Stability against breakup of a biexciton with hole mass 1 and electron masses 10 and 2 in a plane

Four point charges move in a continuous plane, with H = Σ pᵢ²/2mᵢ + Σᵢ<ⱼ qᵢqⱼ/rᵢⱼ and ħ = 1. Particles 1 to 4 have charges −1, −1, +1, +1 and masses 10, 2, 1, 1. E is the bottom of the spectrum, at zero total momentum, with identical particles symmetric in space. Labels such as 13 name groups of particles. Is there a bound state, and by how much?

All bounds are rounded outwards (lower ones down, upper ones up), with T and the required −V rounded up. Percentages come from the printed numbers and, except the first trial function's, are rounded down.

By the HVZ theorem the continuum starts at the lowest breakup into two fragments. A trial energy proves binding only against lower bounds on those. A fragment with no attraction counts as 0, and a pair with attraction −g/r and ν = 1/mᵢ + 1/mⱼ has −2g²/ν. Triples are bounded below by a verified local energy (Barta) or by their pairs. Upper bounds come from Gaussians or from their own breakups. Rounded outwards:
13, 14: g = 1, ν = 1.1, energy [−1.8182, −1.8181]
23, 24: g = 1, ν = 1.5, energy [−1.3334, −1.3333]
123, 124: [−1.9141, −1.8974], at least 4.3% below its pair 13
134: [−2.0426, −2.0295], at least 11% below its pair 13
234: [−1.4961, −1.4861], at least 11% below its pair 23

The breakups, up to symmetry, are:
fragments | their charges | energy
13 + 24 | 0, 0 | [−3.1516, −3.1514]
134 + 2 | +1, −1 | [−2.0426, −2.0295]
123 + 4 | −1, +1 | [−1.9141, −1.8974]
234 + 1 | +1, −1 | [−1.4961, −1.4861]
12 + 34 | −2, +2 | 0
The lowest is 13 + 24.

A first trial function is exp(−Σ aᵢⱼrᵢⱼ²), with a₁₃ = a₁₄ = 0.58, a₂₃ = a₂₄ = 0.28 and the rest zero. Its kinetic energy is Σaν ≈ (2 × 0.58 × 1.1 + 2 × 0.28 × 1.5) ≈ 2.12. Each ⟨1/r⟩ is √(2π/Ω), where Ω is the pair's resistance in a network of conductances aᵢⱼ: Ω₁₂ = 2.648, Ω₁₃ = Ω₁₄ = 1.443, Ω₂₃ = Ω₂₄ = 2.367, Ω₃₄ = 2.326. The potential energy is 1.540 − 2 × 2.087 − 2 × 1.629 + 1.644 ≈ −4.25. The total, about −2.13, is 32% short of −3.1516.

Sums of such Gaussians, symmetrized and with every aᵢⱼ locally optimized as a random search adds terms, under a growing cap on their widths, give in ball arithmetic the upper bounds U. Margins are relative, and rounded down.
Gaussians | U | margin below −3.1516 | seconds
1 | −2.57 | −18.5% | 0.02
3 | −3.16 | 0.266% | 0.07
8 | −3.44 | 9.15% | 0.3
20 | −3.5166 | 11.5% | 1.0
60 | −3.5315 | 12.0% | 3.3
200 | −3.5329 | 12.0% | 14

U first passes −3.1516 with three Gaussians. The system is bound, by at least 0.381. A separate splitting of H into triples gives E ≥ −4.395, so the binding energy is at most 1.25.

In the last trial state (⟨1/r⟩ is rounded so as to raise the energy, and ⟨r⟩ is uncertified):
pairs | qᵢqⱼ | ⟨1/r⟩ | ⟨r⟩ | ⟨r⟩ of the pair alone
12 | +1 | 1.4459 | 0.986 | –
13, 14 | −1 | 2.7941 | 0.754 | 0.550
23, 24 | −1 | 2.1766 | 0.899 | 0.750
34 | +1 | 1.4299 | 1.10 | –
Its potential energy is thus V ≤ −7.0656, and its kinetic energy is found to be T ≤ 2.1248/m₁ + 1.1393/m₂ + 1.3754/m₃ + 1.3754/m₄. For other masses the same state, best dilated, gives E ≤ −V²/(4T). That proves binding if it's below each breakup whose fragments don't have opposite charges, since a 1/r tail binds any that do. For example:
change | T | E ≤ | those breakups ≥ | verdict
m₁ × 0.8 | 3.5861 | −3.480 | −3.112 (13 + 24) | bound
m₁ × 1.25 | 3.4905 | −3.575 | −3.186 (13 + 24) | bound
m₂ × 0.8 | 3.6754 | −3.395 | −3.049 (13 + 24) | bound
m₂ × 1.25 | 3.4190 | −3.650 | −3.247 (13 + 24) | bound
m₃ × 0.8 | 3.8768 | −3.219 | −2.962 (14 + 23) | bound
m₃ × 1.25 | 3.2579 | −3.830 | −3.556 (13 + 24) | bound
m₃ and m₄ × 0.8 | 4.2207 | −2.957 | −2.625 (13 + 24) | bound
m₃ and m₄ × 1.25 | 2.9828 | −4.184 | −3.761 (13 + 24) | bound
At the original masses it's enough that −V ≥ 6.6738 > √(4 × 3.5330 × 3.1516). The repulsions add up to at most 2.876 and can only raise thresholds, so they could all be 13% stronger.